A sum of squares for the Majorana–Hubbard model on a graph of six sites and six bonds

The γᵢ are Hermitian, with γᵢγⱼ + γⱼγᵢ = 2δᵢⱼ, and act on 8 states, of both fermion parities. A string is a Hermitian product such as iγ₁γ₂, and squares to 1. Enclose the lowest eigenvalue E₀ of
  (a) H = 3iγ₁γ₂ + 2iγ₂γ₃ + 3iγ₂γ₄ + iγ₃γ₅ + 2iγ₄γ₅ + 3iγ₄γ₆ − γ₂γ₃γ₄γ₅
  (b) H = 2iγ₁γ₂ − iγ₂γ₃ + iγ₂γ₄ + 2iγ₃γ₅ − iγ₄γ₅ + 2iγ₄γ₆ − γ₂γ₃γ₄γ₅

Bounds are rounded outwards (lower ones down, upper ones up). Unless stated otherwise, percentages come from the rounded numbers as printed.

(a) Giving each term its own lowest eigenvalue, E₀ ≥ −15. The aim is to write the energy as a constant plus squares A†A, whose means cannot be negative. Take
  A₁ = 4 + 9iγ₂γ₄ − 2γ₂γ₅ − 6γ₂γ₆ + 2iγ₁γ₃γ₄γ₅
    A₁†A₁ = 141 + 72iγ₂γ₄ + 36iγ₄γ₅ + 108iγ₄γ₆ + 36γ₁γ₂γ₃γ₅ − 24iγ₁γ₂γ₃γ₄γ₅γ₆
  A₂ = 4 + 3iγ₁γ₂ + 2iγ₂γ₃ + iγ₂γ₄ + iγ₃γ₅ + iγ₄γ₅ − iγ₁γ₃γ₄γ₅
    A₂†A₂ = 33 + 24iγ₁γ₂ + 16iγ₂γ₃ + 8iγ₂γ₄ + 8iγ₃γ₅ + 8iγ₄γ₅ − 8γ₁γ₂γ₃γ₅ − 2γ₁γ₂γ₄γ₅ − 8γ₂γ₃γ₄γ₅
Let W = 2A₁†A₁ + 9A₂†A₂, and compare it with the energy term by term:
operator | coefficient in W | in 72H
iγ₁γ₂ | 9·24 = 216 | 216
iγ₂γ₃ | 9·16 = 144 | 144
iγ₂γ₄ | 2·72 + 9·8 = 216 | 216
iγ₃γ₅ | 9·8 = 72 | 72
iγ₄γ₅ | 2·36 + 9·8 = 144 | 144
iγ₄γ₆ | 2·108 = 216 | 216
γ₂γ₃γ₄γ₅ | 9·(−8) = −72 | −72
γ₁γ₂γ₃γ₅ | 2·36 + 9·(−8) = 0 | 0
iγ₁γ₂γ₃γ₄γ₅γ₆ | 2·(−24) = −48 | 0
γ₁γ₂γ₄γ₅ | 9·(−2) = −18 | 0
1 | 2·141 + 9·33 = 579 | 0
So 72H = W − 579 + 48iγ₁γ₂γ₃γ₄γ₅γ₆ + 18γ₁γ₂γ₄γ₅. As ⟨W⟩ ≥ 0 and no string's mean exceeds 1 in size, E₀ ≥ (−579 − 48 − 18)/72 = −215/24 ≥ −8.9584.

For an upper bound, start from the state with iγ₁γ₂ = iγ₃γ₅ = iγ₄γ₆ = −1. With c = cos θ and s = sin θ, U = exp(iθG/2) has U†PU = cP + i·sPG if P anticommutes with G. Apply U in turn for
  G = iγ₁γ₄, c₁ = 4/5, s₁ = −3/5
  G = iγ₅γ₆, c₂ = 12/13, s₂ = −5/13
  G = iγ₁γ₃, c₃ = 24/25, s₃ = −7/25
Only products of the fixed strings have nonzero means in the starting state, so ⟨iγ₁γ₂⟩ = −c₁c₃ = −96/125, ⟨iγ₂γ₃⟩ = c₁s₃ = −28/125, ⟨iγ₂γ₄⟩ = s₁ = −3/5, ⟨iγ₃γ₅⟩ = −c₂c₃ − s₁s₂s₃ = −267/325, ⟨iγ₄γ₅⟩ = c₁s₂ = −4/13, ⟨iγ₄γ₆⟩ = −c₁c₂ = −48/65, ⟨γ₂γ₃γ₄γ₅⟩ = −s₁c₂c₃ − s₂s₃ = 53/125. This gives ⟨H⟩ = 3·(−96/125) + 2·(−28/125) + 3·(−3/5) − 267/325 + 2·(−4/13) + 3·(−48/65) − 53/125 ≤ −8.6283.

Hence −8.9584 ≤ E₀ ≤ −8.6283, a gap of 3.8% of the trial energy's depth below the spectrum's mean (at 0). Numerically (uncertified) E₀ ≈ −8.7278, so the lower bound has 70% of the slack. Of the unrounded lower bound's slack in the ground state, in shares rounded to add up, the squares in turn hold 6%, 32%, and the leftover terms 62%.

(b) Term by term, E₀ ≥ −10. Take
  A₁ = 1 + 5iγ₂γ₄ + iγ₄γ₅ + 2γ₂γ₃γ₄γ₅ + γ₂γ₅ − 2γ₂γ₆
    A₁†A₁ = 36 + 12iγ₂γ₄ − 8iγ₄γ₅ + 4γ₂γ₃γ₄γ₅ + 20iγ₃γ₅ + 20iγ₄γ₆ − 4iγ₂γ₃ + 8γ₃γ₄γ₅γ₆
  A₂ = 4iγ₂γ₄ − 2iγ₃γ₅ + 3γ₁γ₄ + γ₃γ₄ + iγ₂γ₃γ₅γ₆
    A₂†A₂ = 31 − 16γ₂γ₃γ₄γ₅ + 24iγ₁γ₂ − 8iγ₂γ₃ − 8γ₃γ₄γ₅γ₆ − 4iγ₄γ₅ − 6iγ₁γ₂γ₃γ₄γ₅γ₆
Let W = A₁†A₁ + A₂†A₂:
operator | in W | in 12H
iγ₁γ₂ | 24 | 24
iγ₂γ₃ | −4 − 8 = −12 | −12
iγ₂γ₄ | 12 | 12
iγ₃γ₅ | 20 | 24
iγ₄γ₅ | −8 − 4 = −12 | −12
iγ₄γ₆ | 20 | 24
γ₂γ₃γ₄γ₅ | 4 − 16 = −12 | −12
γ₃γ₄γ₅γ₆ | 8 − 8 = 0 | 0
iγ₁γ₂γ₃γ₄γ₅γ₆ | −6 | 0
1 | 36 + 31 = 67 | 0
So 12H = W − 67 + 4iγ₃γ₅ + 4iγ₄γ₆ + 6iγ₁γ₂γ₃γ₄γ₅γ₆. Thus E₀ ≥ (−67 − 4 − 4 − 6)/12 = −27/4 = −6.75.

For an upper bound, start from the state with iγ₁γ₂ = iγ₃γ₅ = iγ₄γ₆ = −1. Apply U in turn for
  G = iγ₁γ₄, c₁ = 15/17, s₁ = −8/17
  G = iγ₅γ₆, c₂ = 40/41, s₂ = 9/41
Then ⟨iγ₁γ₂⟩ = −c₁ = −15/17, ⟨iγ₂γ₃⟩ = 0, ⟨iγ₂γ₄⟩ = s₁ = −8/17, ⟨iγ₃γ₅⟩ = −c₂ = −40/41, ⟨iγ₄γ₅⟩ = c₁s₂ = 135/697, ⟨iγ₄γ₆⟩ = −c₁c₂ = −600/697, ⟨γ₂γ₃γ₄γ₅⟩ = −s₁c₂ = 320/697. This gives ⟨H⟩ = 2·(−15/17) − 8/17 + 2·(−40/41) − 135/697 + 2·(−600/697) − 320/697 = −269/41 ≤ −6.5609.

Hence −6.75 ≤ E₀ ≤ −6.5609, a gap of 2.9% of the trial energy's depth below the spectrum's mean (at 0). Numerically E₀ ≈ −6.6056, so the lower bound has 76% of the slack. The squares hold 44%, 26%, and the leftover terms 30%.